Quantum free energy of scalar vibrations on a two-dimensional net with coordination 2, 4 and 5 at T = 1/10

The infinite net has sites A, B, C and D in each cell (r₁,r₂). The bonds are A–C, A–C(−1,−1), B–C, B–D, B–D(−1,0), B–D(0,−1), B–D(−1,−1), C–D and their translates, where a bare letter means cell 0. Each site has one displacement u, with mass 4 on A and 1 on B, C, D. Bonds have energy ½κ(u − u′)², with κ = 1 on every bond. With ħ and Boltzmann's constant 1, bound W, the excess of the quantum over the classical free energy per mode.

Bounds are rounded outwards (lower ones down, upper ones up), and the gaps between them come from the printed numbers.

W is the mean of g = T ln(sinh y/y), y = 5√x, over the eigenvalues x = ω² of D, the matrix of force constants with each row divided by the mass of its site. As a sum of T ln(1 + x/ν²) over Matsubara frequencies ν, g(x) has derivatives of alternating sign. The absolute entries of D map the site weights (1, 4, 2, 4) to (3/2, 38, 18, 38), at most 19/2 times as much, so x ≤ 19/2.

Site A has two springs to mass 1, so Dᵢᵢ = 1/2 and (D²)ᵢᵢ = (1/2)² + 2×1/4 = 3/4.
Each of the two sites B and D has five springs to mass 1, so Dᵢᵢ = 5 and (D²)ᵢᵢ = 5² + 5×1 = 30.
Site C has two springs to mass 4 and two springs to mass 1, so Dᵢᵢ = 4 and (D²)ᵢᵢ = 4² + 2×1/4 + 2×1 = 37/2.

For k = 0, 1, …, the moments mₖ = ⟨xᵏ⟩ begin 1, 29/8, 317/16, 3911/32, 51765/64, 721129/128, 10452779/256, 156362767/512. The means of (19/2 − x)xᵏ begin 47/8, 117/8, 66, 1409/4, 131203/64, 101521/8.

A Gauss, Radau or Lobatto rule replaces the spectrum by a few weighted nodes with the same moments up to order K, fixing none, one or both ends of x's range as nodes. The others are the roots of a polynomial that is orthogonal under the weight which vanishes at those ends. The rule integrates a Hermite interpolant of g, whose remainder has one sign, so rules with a node at 0 give lower bounds and the others upper bounds.
K = 1: Lobatto gives (47/76) g(0) + (29/76) g(19/2), so W ≥ 0.457.
   Gauss gives g(29/8), so W ≤ 0.658.
K = 2: Radau gives (427/1268) g(0) + (841/1268) g(317/58), so W ≥ 0.566.
   Radau gives 0.8380 g(117/47) + (427/2636) g(19/2) ≈ 0.42992 + 0.19411, so W ≤ 0.625.
K = 3: Lobatto gives 0.2773 g(0) + 0.6498 g(176/39) + 0.07289 g(19/2) ≈ 0 + 0.4916 + 0.0873, so W ≥ 0.578.
   Gauss, from the roots of 854x² − 6451x + 6465, gives 0.5294 g(1.189) + 0.4706 g(6.364) ≈ 0.162 + 0.442, so W ≤ 0.604.
K = 4: Radau, from the roots of 12930x² − 130699x + 278396, gives 0.2183 g(0) + 0.47208 g(3.0509) + 0.30957 g(7.0573) ≈ 0 + 0.27726 + 0.30967, so W ≥ 0.586.
   Radau, from the roots of 11127x² − 70670x + 50922, gives 0.4378 g(0.8287) + 0.5226 g(5.523) + 0.03960 g(19/2) ≈ 0.1026 + 0.4491 + 0.0475, so W ≤ 0.600.
K = 5: Lobatto, from the roots of 407376x² − 3447519x + 5746192, gives 0.1873 g(0) + 0.37982 g(2.2822) + 0.407893 g(6.18051) + 0.02497 g(19/2) ≈ 0 + 0.18377 + 0.37596 + 0.02992, so W ≥ 0.5896.
   Gauss, from the roots of 1945208x³ − 24555298x² + 78841471x − 37039381, gives 0.36066 g(0.56466) + 0.4533 g(4.407) + 0.18606 g(7.6517) ≈ 0.06275 + 0.33781 + 0.19556, so W ≤ 0.5962.

Gaps are relative to the last row's midpoint, W ≈ 0.594, and some odd K are skipped.
K | W ≥ | W ≤ | gap/W
6 | 0.5918 | 0.5953 | 0.59%
7 | 0.5926 | 0.5946 | 0.34%
8 | 0.59342 | 0.59441 | 0.17%
10 | 0.59396 | 0.59425 | 0.049%
12 | 0.594078 | 0.594175 | 0.016%
14 | 0.594120 | 0.594154 | 0.0057%
16 | 0.594130 | 0.594144 | 0.0024%
18 | 0.5941354 | 0.5941401 | 0.00079%
20 | 0.5941370 | 0.5941389 | 0.00032%
These rules and 20 exact moments took 0.2 s. The Wigner–Kirkwood series begins 145/96 − 7925/1152 + 2444375/36288 − 7703125/9216 ≈ −773.9, with growing terms. At K = 8, knowing only x ≤ 19 gives W ≤ 0.59451, and having no ceiling W ≤ 0.59459, which multiply the gap by 1.1 and 1.2.

The derivatives of √x and ln x alternate too, so the K = 20 rules put the zero-point energy per mode at 0.86234 ≤ ⟨ω⟩/2 ≤ 0.86306. For the classical free energy T⟨ln(ω/T)⟩ they give only the upper bound 0.2688, since the lower rule has a node at ω = 0.